Ten spin-polarized fermions on Haldane's sphere at 2l = 33 with Gaussian repulsion in the n = 1 level

N = 10 spin-polarized fermions share the 34 orbitals of one Landau level on a sphere, a finite shell with l = 33/2. That is the value 2l = (7/2) N − 2 of Jain's ν = 2/7 state. With n_m the number of pairs of angular momentum 2l − m (m odd), and Haldane's pseudopotentials V_m as coefficients,
H = 0.13 n₁ + 0.067 n₃ + 0.021 n₅ + 0.005 n₇ + 0.001 n₉.
These are the rounded values for exp(−r²/2) in the n = 1 Landau level, with r the chord in magnetic lengths ℓ and radius √(31/2). There is no neutralizing background. Bound the ground-state energy E.

Bounds are rounded outwards (lower ones down, upper ones up), and the certificate's constant down. Gaps come from the printed numbers.

The 17 numbers n_m ≥ 0 sum to 45. Spread evenly over the pair states they give 1.127, the mean energy of all 1.3×10⁸ states. The occupations 1000000001111100000000000001111000 of the L_z orbitals give E ≤ 0.682. An unrestricted determinant (0.3 s) gives E ≤ 0.594. Gaps to the best upper bound are given as shares of the 0.533 gained below that mean.

Minimizing ⟨H⟩ over mean n_m, under conditions that every state obeys, bounds E from below. The rank-k density multipole has the square G_k = 10 + 2 Σ R_k(m) n_m ≥ 0, where the 6j symbol in R_k(m) = 34(−1)^m{33/2 33/2 33−m; 33/2 33/2 k} makes it a polynomial in x = (33 − m)(34 − m)/577.5 − 1: R₁ = x, R₂ = (1155 x² + 2 x − 385)/768.
With G₁ alone, the minimum 0.003 has n₉ = 165/47 and n₁₁ ≈ 41.49, where R₁ ≈ 0.039, −0.124 and G₁ = 0. Dually, with rounded multipliers, every V_m ≥ 0.0007 + 0.0061 R₁, and Σ R_k n_m ≥ −5, so E ≥ 45·0.0007 − 5·0.0061 ≥ 0.001.
With G₁ and G₂ alone, the minimum 0.129 has n₇ ≈ 23.87, n₉ = 539/51 and n₃₃ ≈ 10.56, where R₂ ≈ −0.431, −0.499, 1.000 and G₁ = G₂ = 0. Dually, again with rounded multipliers, every V_m ≥ 0.0062 + 0.0181 R₁ + 0.0119 R₂, so E ≥ 45·0.0062 − 5·0.0300 ≥ 0.129.
With G₁, …, G₃ alone, the minimum 0.348 has n₅ ≈ 13.80, n₇ ≈ 11.69, n₁₉ ≈ 11.96 and n₂₁ ≈ 7.55, where R₃ ≈ −0.446, −0.304, 0.314, 0.126 and G₁ = G₂ = G₃ = 0.
With G₁, …, G₄ alone, the minimum 0.373 has n₅ ≈ 15.86, n₇ ≈ 8.07, n₁₇ ≈ 10.54, n₁₉ ≈ 8.04 and n₃₃ ≈ 2.49, where R₄ ≈ −0.139, 0.203, −0.330, −0.428, 1.000 and G₁ = G₂ = G₃ = G₄ = 0.
Each row gives the bound, and the multipole that its minimum violates most, both from unrounded n_m.
conditions | E ≥ | gap | worst multipole | time
G_k, k ≤ 1 | 0.003 | 111% | G₂ = −33 | <1 ms
G_k, k ≤ 2 | 0.129 | 87% | G₇ = −28 | <1 ms
G_k, k ≤ 3 | 0.348 | 46% | G₄ = −5.2 | 2 ms
G_k, k ≤ 4 | 0.373 | 41% | G₇ = −8.5 | 2 ms
G_k, k ≤ 5 | 0.373 | 41% | G₇ = −8.5 | 2 ms
G_k, k ≤ 6 | 0.373 | 41% | G₇ = −8.5 | 2 ms
G_k, k ≤ 8 | 0.375 | 41% | G₁₇ = −4.4 | 4 ms
G_k, k ≤ 10 | 0.375 | 41% | G₁₇ = −4.4 | 5 ms
G_k, k ≤ 12 | 0.375 | 41% | G₁₇ = −4.4 | 6 ms
G_k, k ≤ 16 | 0.375 | 41% | G₁₇ = −4.4 | 20 ms
G_k, k ≤ 20 | 0.375 | 41% | all ≥ 0 | 40 ms
Onsager's choice, subtracting the potential's own multipole expansion, gives 0.245 (gap 65%).

A rounded certificate for the full linear program subtracts
0.0341 G₁ + 0.0336 G₂ + 0.0193 G₃ + 0.0056 G₄ + 0.0005 G₇ + 0.0002 G₈
from H, leaving the constant −0.93300 and pair energies ≥ 0.02900. So E ≥ 45·0.02900 − 0.93300 ≥ 0.372. The best trial state's excess of 0.222 over that sits, by unrounded values, in G₃ (26%), G₂ (25%), n₃ (20%), G₄ (12%) and G₁ (9%), with the other 8% in smaller terms. The unrounded certificate, which isn't printed, proves the stronger 0.375.

For cubic O, O†O + OO† has no three-body part, so it constrains the n_m too. Its positivity for O = a†a†a† (T1: 45 blocks up to 6×6, 80 ms) leaves the bound as it is. Adding O = a†a†a (T2: 49 blocks up to 17×17, 0.2 s) gives 0.469 (gap 23%). In all, 0.469 ≤ E ≤ 0.594, with the lower bound from the run with T2, whose own certificate isn't printed.

The mean n_m for m ≤ 19 at each optimum, and the structure factor from all the unrounded n_m (uncertified):
m | x | spread evenly | linear program | + T1, T2 | best trial
1 | 0.83 | 5.21 | 0 | 1.15 | 0.83
3 | 0.61 | 4.89 | 0 | 0.62 | 4.37
5 | 0.41 | 4.57 | 16.07 | 11.41 | 7.48
7 | 0.22 | 4.25 | 7.63 | 6.77 | 6.38
9 | 0.04 | 3.93 | 0 | 3.89 | 3.68
11 | −0.12 | 3.61 | 0 | 2.17 | 2.30
13 | −0.27 | 3.29 | 0 | 1.35 | 2.36
15 | −0.41 | 2.97 | 1.15 | 1.91 | 2.90
17 | −0.53 | 2.65 | 12.64 | 3.06 | 3.28
19 | −0.64 | 2.33 | 2.78 | 3.72 | 3.29
G_k/10 for k = 1, …, 12, linear program: 0, 0, 0, 0, 2.25, 2.84, 0, 0, 1.08, 0.62, 1.41, 2.29.
+ T1, T2: 0.00, 0.05, 0.15, 0.48, 2.39, 1.16, 0.64, 0.53, 0.58, 0.96, 1.26, 1.37.
Best trial: 0.06, 0.16, 0.30, 0.48, 1.65, 1.30, 0.84, 0.92, 0.92, 1.00, 0.93, 0.89.

Adding ⟨H⟩ ≤ 0.594 and extremizing each quantity proves that every ground state has ⟨n₁⟩ ≤ 3.71, ⟨n₃⟩ ≤ 8.10, 1.56 ≤ ⟨G₅⟩ ≤ 27.04 and G₁ ≤ 3.53. As L(L + 1) = 288.75 G₁, its angular momentum is L ≤ 31, out of a possible 120.